Building a superpotential for a Coulomb, logarithmic and linear potential for bottom–charm mesons, one function at a time

In the continuum in three dimensions, H = −0.4∇² + V(r), in GeV and GeV⁻¹, for a reduced mass of 1.25, with V(r) = −0.25/r + 0.4 ln r + 0.1r. Bound the lowest level E with ℓ = 2 and with ℓ = 4 by factorizing H. Errors are relative to the kinetic energy.

Bounds are rounded outwards (lower ones down, upper ones up). Errors come from the printed numbers, unless stated otherwise; those marked "under" are worst cases, rounded up.

For ℓ = 2 and any φ(r), let A = d/dr − 3/r + φ. On reduced radial functions H = 0.4A†A + L, where L = V + 0.4(φ′ + 6φ/r − φ²), so E ≥ inf L (Barta), as A†A ≥ 0. If the solution of Au = 0 has a finite norm and energy, it gives the upper bound ⟨L⟩. Maximizing inf L is a convex problem. Of 32 candidate terms, each step adds the one that does best and can be rounded and proved in interval arithmetic, with near ties going to the shorter formula. A few of the others, picked by rank, are compared with it, using unrounded and uncertified optima. The tables give each step's bounds, L at a few radii, and the time to round and prove the lower bound. Errors are measured from the middle of the node count's interval.

1. Alone, √(1 + r) leaves an error of 4.7%. Using a constant instead would make it 3.8 times as large, and using 1/(10 + r) instead would make it 5.5 times as large. With φ = 0.5√(1 + r), L = −0.25/r − 0.1 + 1.2√(1 + r)/r + 0.4 ln r + 0.1/√(1 + r) ≥ 1.103, tightest at r ≈ 3.4. Here u = r³ exp(−(1 + r)^(3/2)/3).
2. Adding r e^(−0.1r) removes 93% of the error. That gain would be 98% as large with r/(100 + r²), 18% with √r and under 1% with 1/r. With φ = 0.264√(1 + r) + 0.1921r e^(−0.1r), L = −0.25/r − 0.0278784 + 0.0721216r + 0.6336√(1 + r)/r + 0.4 ln r − 0.04057152r√(1 + r)e^(−0.1r) + 0.53788e^(−0.1r) − 0.007684r e^(−0.1r) + 0.0528/√(1 + r) − 0.014760964r²e^(−0.2r) ≥ 1.1209, tightest at r ≈ 1.9 and 3.9. Here u = r³ exp(−0.176(1 + r)^(3/2) + 19.21e^(−0.1r) + 1.921r e^(−0.1r)).
3. Adding 1/(2 + r) removes 83% of the error. That gain would be 66% as large with √(2 + r), 44% with e^(−0.2r) and under 1% with 1/r. With φ = 0.5√(1 + r) + 0.0345r e^(−0.1r) − 0.6018/(2 + r), φ′ = 0.25/√(1 + r) + 0.00345(10 − r)e^(−0.1r) + 0.6018/(2 + r)² and L ≥ 1.12203, tightest at r ≈ 2.3 and 4.5.
4. Adding r e^(−0.01r²) removes 52% of the error. That gain would be 83% as large with r/(4 + r²). With φ = 0.5√(1 + r) + 0.054r e^(−0.1r) − 0.623/(2 + r) − 0.01434r e^(−0.01r²), φ′ = 0.25/√(1 + r) + 0.0054(10 − r)e^(−0.1r) + 0.623/(2 + r)² + 0.0002868(r² − 50)e^(−0.01r²) and L ≥ 1.12215, tightest at r ≈ 2.0 and 4.0.
5. Adding r e^(−r) removes 89% of the error. That gain would be 86% as large with r/√(25 + r²). With φ = 0.4734√(1 + r) + 0.0871r e^(−0.1r) − 0.635/(2 + r) − 0.023253r e^(−0.01r²) + 0.04201r e^(−r), φ′ = 0.2367/√(1 + r) + 0.00871(10 − r)e^(−0.1r) + 0.635/(2 + r)² + 0.00046506(r² − 50)e^(−0.01r²) + 0.04201(1 − r)e^(−r) and L ≥ 1.122249, tightest at r ≈ 2.4 and 4.3.

A validated node count gives 1.122261415 < E < 1.122261417, with a kinetic energy near 0.409.
step | lower | error | upper | error | L(1) | L(2.3) | L(3.3) | L(4.4) | L(6) | time
1 | 1.103 | 4.7% | 1.1237 | 0.35% | 1.418 | 1.127 | 1.104 | 1.113 | 1.142 | 20 ms
2 | 1.1209 | 0.33% | 1.122291 | 0.0072% | 1.1434 | 1.1213 | 1.1213 | 1.1216 | 1.1356 | 50 ms
3 | 1.12203 | 0.057% | 1.12226208 | 0.00016% | 1.1336 | 1.12203 | 1.12214 | 1.12203 | 1.12292 | 80 ms
4 | 1.12215 | 0.027% | 1.12226159 | 0.000043% | 1.12817 | 1.12218 | 1.12219 | 1.12217 | 1.12259 | 0.1 s
5 | 1.122249 | 0.0030% | 1.1222614178 | under 7×10⁻⁷% | 1.122313 | 1.122251 | 1.122259 | 1.122250 | 1.122356 | 0.3 s

Refitting without one term multiplies the final unrounded error by 120 (√(1 + r)), 42 (r e^(−0.1r)), 81 (1/(2 + r)), 19 (r e^(−0.01r²)) and 9.2 (r e^(−r)). At step 5 the dual optimum (uncertified), the lowest-energy distribution that these terms can't rule out, puts probabilities 0.025, 0.487, 0.484 and 0.004 at r ≈ 1.18, 2.46, 4.29 and 9.39. Its ⟨r⟩ ≈ 3.34 and ⟨V⟩ ≈ 0.714 compare with the true 3.34 and 0.714.

For ℓ = 4, L = V + 0.4(φ′ + 10φ/r − φ²).

1. Alone, √(1 + r) leaves an error of 3.0%. Using a constant instead would make it 3.7 times as large, and using 1/(20 + r) instead would make it 4.9 times as large. With φ = 0.45√(1 + r), L = −0.25/r − 0.081 + 0.019r + 1.8√(1 + r)/r + 0.4 ln r + 0.09/√(1 + r) ≥ 1.526, tightest at r ≈ 4.8. Here u = r⁵ exp(−0.3(1 + r)^(3/2)).
2. Adding e^(−0.2r) removes 99% of the error. That gain would be 98% as large with r e^(−0.05r). With φ = 0.4956√(1 + r) − 0.3224e^(−0.2r), L = −0.25/r − 0.098247744 + 0.001752256r + 1.9824√(1 + r)/r + 0.4 ln r + 0.127825152√(1 + r)e^(−0.2r) + 0.09912/√(1 + r) − 1.2896e^(−0.2r)/r + 0.025792e^(−0.2r) − 0.041576704e^(−0.4r) ≥ 1.54003, tightest at r ≈ 3.6 and 5.9. Here u = r⁵ exp(−0.3304(1 + r)^(3/2) − 1.612e^(−0.2r)).
3. Adding r e^(−0.5r) removes 52% of the error. That gain would be 72% as large with r/(4 + r²). With φ = 0.4973√(1 + r) − 0.367e^(−0.2r) + 0.0293r e^(−0.5r), φ′ = 0.24865/√(1 + r) + 0.0734e^(−0.2r) + 0.01465(2 − r)e^(−0.5r) and L ≥ 1.540108, tightest at r ≈ 5.4.

A validated node count gives 1.540181358 < E < 1.540181360, with a kinetic energy near 0.474.
step | lower | error | upper | error | L(2) | L(3.7) | L(4.9) | L(6.2) | L(8) | time
1 | 1.526 | 3.0% | 1.54099 | 0.17% | 1.720 | 1.541 | 1.526 | 1.539 | 1.577 | 20 ms
2 | 1.54003 | 0.032% | 1.54018171 | 0.000074% | 1.54634 | 1.54004 | 1.54010 | 1.54006 | 1.54113 | 60 ms
3 | 1.540108 | 0.015% | 1.54018148 | 0.000026% | 1.540905 | 1.540142 | 1.540120 | 1.540163 | 1.541068 | 0.1 s

At step 3 the dual optimum (uncertified), the lowest-energy distribution that these terms can't rule out, puts probabilities 0.214 and 0.786 at r ≈ 3.00 and 5.46. Its ⟨r⟩ ≈ 4.93 and ⟨V⟩ ≈ 1.07 compare with the true 4.94 and 1.07.

These factorizations alone put the excitation energy between 0.417846 and 0.417933.